Heisenberg triangular prism of six spins with a staggered mode

With Pauli matrices X, Y, Z, and no cut-off on the quanta, whose energy is the unit,
H = h + a†a + gV(a + a†), g = 0.3,
h = 0.25(Z₁ + Z₂ + Z₃ + Z₄ + Z₅ + Z₆) + 0.5(X₁X₂ + Y₁Y₂ + Z₁Z₂ + X₁X₃ + Y₁Y₃ + Z₁Z₃ + X₁X₄ + Y₁Y₄ + Z₁Z₄ + X₂X₃ + Y₂Y₃ + Z₂Z₃ + X₂X₅ + Y₂Y₅ + Z₂Z₅ + X₃X₆ + Y₃Y₆ + Z₃Z₆ + X₄X₅ + Y₄Y₅ + Z₄Z₅ + X₄X₆ + Y₄Y₆ + Z₄Z₆ + X₅X₆ + Y₅Y₆ + Z₅Z₆),
V = Z₁ − Z₂ − Z₃ − Z₄ + Z₅ + Z₆.
Enclose the lowest energy E.

Bounds are rounded outwards (lower ones down, upper ones up). Gaps come from the printed numbers.

h has the lowest level −6.1056. With |A|² = A†A, dropping |a + gV|² leaves h − 0.09V² ≥ −7.705, where
V² = 6 − 2(Z₁Z₂ + Z₁Z₃ + Z₁Z₄ − Z₁Z₅ − Z₁Z₆ − Z₂Z₃ − Z₂Z₄ + Z₂Z₅ + Z₂Z₆ − Z₃Z₄ + Z₃Z₅ + Z₃Z₆ + Z₄Z₅ + Z₄Z₆ − Z₅Z₆).
The bound ignores the commutators
C = [h, V] = 2i(X₁Y₂ − Y₁X₂ + X₁Y₃ − Y₁X₃ + X₁Y₄ − Y₁X₄ − X₂Y₅ + Y₂X₅ − X₃Y₆ + Y₃X₆ − X₄Y₅ + Y₄X₅ − X₄Y₆ + Y₄X₆),
D = [V, C] = −8(X₁X₂ + Y₁Y₂ + X₁X₃ + Y₁Y₃ + X₁X₄ + Y₁Y₄ + X₂X₅ + Y₂Y₅ + X₃X₆ + Y₃Y₆ + X₄X₅ + Y₄Y₅ + X₄X₆ + Y₄Y₆),
C†C = 56 − 8(Z₁Z₂ + Z₁Z₃ + Z₁Z₄ − X₂X₃ − Y₂Y₃ + Z₂Z₅ + Z₃Z₆ + Z₄Z₅ + Z₄Z₆ − X₅X₆ − Y₅Y₆) + 16(X₁X₅ + Y₁Y₅ + X₁X₆ + Y₁Y₆ + X₂X₄ + Y₂Y₄ + X₃X₄ + Y₃Y₄) − 8(X₁X₂Y₃Y₅ − X₁Y₂Y₃X₅ − Y₁X₂X₃Y₅ + Y₁Y₂X₃X₅ + X₁Y₂X₃Y₆ − X₁Y₂Y₃X₆ − Y₁X₂X₃Y₆ + Y₁X₂Y₃X₆ + X₁X₂Y₄Y₅ + X₁Y₂X₄Y₅ + Y₁X₂Y₄X₅ + Y₁Y₂X₄X₅ + X₁Y₂X₄Y₆ − X₁Y₂Y₄X₆ − Y₁X₂X₄Y₆ + Y₁X₂Y₄X₆ + X₁Y₃X₄Y₅ − X₁Y₃Y₄X₅ − Y₁X₃X₄Y₅ + Y₁X₃Y₄X₅ + X₁X₃Y₄Y₆ + X₁Y₃X₄Y₆ + Y₁X₃Y₄X₆ + Y₁Y₃X₄X₆ − X₂X₃Y₅Y₆ + X₂Y₃Y₅X₆ + Y₂X₃X₅Y₆ − Y₂Y₃X₅X₆ − X₂X₄Y₅Y₆ + X₂Y₄Y₅X₆ + Y₂X₄X₅Y₆ − Y₂Y₄X₅X₆ − X₃X₄Y₅Y₆ + X₃Y₄X₅Y₆ + Y₃X₄Y₅X₆ − Y₃Y₄X₅X₆) + 16(X₁Y₂Y₄X₅ + Y₁X₂X₄Y₅ + X₁Y₃Y₄X₆ + Y₁X₃X₄Y₆).

Eigenstates have ⟨[H, Va]⟩ = ⟨(C − V)a − gV²⟩ = 0. Adding cg times this and its adjoint turns the square into |a + g(1 − c)V − gcC|², and leaves h − g²[(1 + c²)V² − c(1 − c)D + c²C†C]. Its lowest level, a lower bound on E for any c, is at least −7.346 at c = 0.1, −7.257 at 0.15, −7.228 at 0.2, −7.535 at 0.25 and −8.073 at 0.3 (near the best of eleven values tried, 30 ms in all). For c = 0.2 the operator is
h − 0.0936V² + 0.0144D − 0.0036C†C.

The adiabatic bound works with the coordinate q = (a + a†)/2 instead. The zero-point energy of an oscillator of frequency κ gives a†a ≥ (1 − κ²)q² − (1 − κ)/2, and what is left can be minimized at each q. The lowest level of h + 0.6qV is concave in q, so it lies above its chords, and its slope is at most 3.6 in size. At q = 0, ±0.4, …, ±2.4 it is at least −6.106, −6.427, −7.222, −8.273, −9.46, −10.724, −12.033. With κ = 0.1 the worst piece is −4.712 − 2.9675q + 0.99q² − 0.45, at q ≈ 1.499, so E ≥ −7.386. A finer and wider grid gives −7.379 at κ = 0.1, and a coherent state at q = 1.5 gives E ≤ −6.904.

Ritz gives −6.459 with 1 quantum, −6.646 with 2, −6.877 with 4 and −6.9942 with 8. From below, E ≥ x if every 64×64 pivot Fₙ = h + n − x − (n + 1)g²VFₙ₊₁⁻¹V is positive, where a completed square shows Fₙ ≥ n/2 for large n. With that and Ritz at 27 quanta, E is in [−6.9981729, −6.9981728] (0.2 s). Relative to the shift from h's level (≈ 0.893) the gaps are 79% (square), 26% (commutator) and 43% (adiabatic).

uncertified means | h | V² | D | C†C
lowest level at c = 0 | −5.62 | 23.18 | 53.41 | 45.84
at c = 0.2 | −5.27 | 26.34 | 46.04 | 43.51
Ritz state, with ⟨a†a⟩ ≈ 1.9 | −4.83 | 26.80 | 39.44 | 99.64

As g varies, with the lower bounds on the left:
g | square | commutator (c) | adiabatic (κ) | E | coherent state
0.075 | −6.179 | −6.146 (0.2) | −6.141 (0.93) | [−6.129, −6.128] | −6.105
0.15 | −6.416 | −6.280 (0.2) | −6.259 (0.7) | [−6.210, −6.209] | −6.105
0.225 | −6.885 | −6.571 (0.2) | −6.551 (0.3) | [−6.401, −6.400] | −6.146
0.3 | −7.705 | −7.228 (0.2) | −7.379 (0.1) | [−6.999, −6.998] | −6.904
0.45 | −10.850 | −10.514 (0.1) | −10.880 (0.05) | [−10.404, −10.403] | −10.387
0.6 | −16.073 | −15.876 (0.05) | −16.321 (0) | [−15.827, −15.826] | −15.817